A strict-correlation bound on the ground state of four electrons hopping on 8 sites in a row

A finite lattice model has four spin-½ electrons, at most two per site. The sites are at A 0, B 1, C 2, D 3, E 4, F 5, G 6, H 7. The softened Coulomb pair energy 300/√(r² + 9) is rounded to w = 95, 83, 71, 60, 51, 45, 39 at distances r = 1, 2, 3, 4, 5, 6, 7. A pair on one site has w = 100. A neutralizing background, −(1/2)Σ_j w_ij, gives the rounded site energies v = A −272, B −300, C −319, D −329, E −329, F −319, G −300, H −272. With n_i counting the particles on site i, the Hamiltonian is Ĥ = T + Σ v_i n_i + W, where W is the total repulsion and T hops with amplitude −t = −10 along the bonds AB, BC, CD, DE, EF, FG, GH. E₀ is its lowest eigenvalue.

Bounds are rounded outwards (lower ones down, upper ones up). Gaps come from the printed numbers.

The pair energies are
    A   B   C   D   E   F   G   H
A 100  95  83  71  60  51  45  39
B     100  95  83  71  60  51  45
C         100  95  83  71  60  51
D             100  95  83  71  60
E                 100  95  83  71
F                     100  95  83
G                         100  95
H                             100

Upper bounds. Without hopping, a best configuration (list of occupied sites) is ACEG, with repulsion 83 + 60 + 45 + 83 + 60 + 83 = 414 and site energy −1220, so E₀ ≤ −806. A trial vector from diagonalizing 784 states of least |S_z| gives E₀ ≤ −864.94, with ⟨n⟩ = A 0.26, B 0.73, C 0.68, D 0.33, E 0.33, F 0.68, G 0.73, H 0.26. Gaps are relative to the 58.94 that hopping gains.

Lower bounds. For any potential u, Ĥ = (T + Σ (v_i + u_i) n_i) + (W − Σ u_i n_i). The first part describes free fermions, and is at least the sum of its lowest filled levels, which are rounded down here. The second is classical, and is at least its minimum over the 266 configurations.
1. Take u = 0. The filled levels sum to −2·343.52 − 2·330.87 = −1348.78. The classical minimum is 356, at AAHH. So E₀ ≥ −992.78 (gap 217%).
2. Take u = −v, which leaves bare hopping. The filled levels sum to −2·18.80 − 2·15.33 = −68.26. The classical minimum is 414 − 1220 = −806, at ACEG (tied with ADEH, BCFG and BDFH). So E₀ ≥ −874.26 (gap 16%).
3. Take the mean field of the trial occupations, Σ_{j≠i} w_ij ⟨n_j⟩ + 50⟨n_i⟩, rounded and shifted: u = (0, 6, 29, 55, 55, 29, 6, 0). The filled levels sum to −2·305.84 − 2·305.00 = −1221.68. The classical minimum is 396 − 110 = 286, at ADEH. So E₀ ≥ −935.68 (gap 120%).
4. Maximize over u, which is Kohn–Sham theory with the strictly correlated functional, and round: u = (0, 29, 49, 60, 60, 49, 29, 0). The filled levels sum to −2·288.75 − 2·286.13 = −1149.76. The classical minimum is 414 − 138 = 276, at ACEG (tied with ADEG, ADEH, BCEG, BCFG, BDEG, BDEH, BDFG and BDFH). So E₀ ≥ −873.76 (gap 15%).

Before u is rounded, mixtures of the free ground states and of the classical minima share one density, A 0.31, B 0.69, C 0.62, D 0.38, E 0.38, F 0.62, G 0.69, H 0.31 (uncertified). The determinant of the filled levels is itself a trial state, with energy at most −859.2. The gap of 8.82 has two sources: the trial vector lies 2.71 above step 4's sum of levels and 6.11 above its classical minimum. Eight of the vector's likeliest configurations are
configuration | repulsion W | Σu | W − Σu above its minimum | probability
BCFG | 95 + 60 + 51 + 71 + 60 + 95 = 432 | 156 | 0 | 0.093
BCEG | 95 + 71 + 51 + 83 + 60 + 83 = 443 | 167 | 0 | 0.047
BDFG | 83 + 60 + 51 + 83 + 71 + 95 = 443 | 167 | 0 | 0.047
ACFG | 83 + 51 + 45 + 71 + 60 + 95 = 405 | 127 | 2 | 0.036
BCFH | 95 + 60 + 45 + 71 + 51 + 83 = 405 | 127 | 2 | 0.036
BBFG | 100 + 60 + 51 + 60 + 51 + 95 = 417 | 136 | 5 | 0.031
BCGG | 95 + 51 + 51 + 60 + 60 + 100 = 417 | 136 | 5 | 0.031
BCFF | 95 + 60 + 60 + 71 + 71 + 100 = 457 | 176 | 5 | 0.030

Changing the hopping, with u optimized anew and each gap relative to that hopping's gain:
t | E₀ ≥, with u = 0 | E₀ ≥, best u | E₀ ≤ | gap
2 | −961.7 | −819.52 | −815.00 | 50%
5 | −969.9 | −839.82 | −832.92 | 26%
10 | −992.8 | −873.76 | −864.94 | 15%
20 | −1049.4 | −941.65 | −931.16 | 8.4%
50 | −1240.8 | −1145.67 | −1133.65 | 3.7%
200 | −2253.4 | −2168.73 | −2155.20 | 1.0%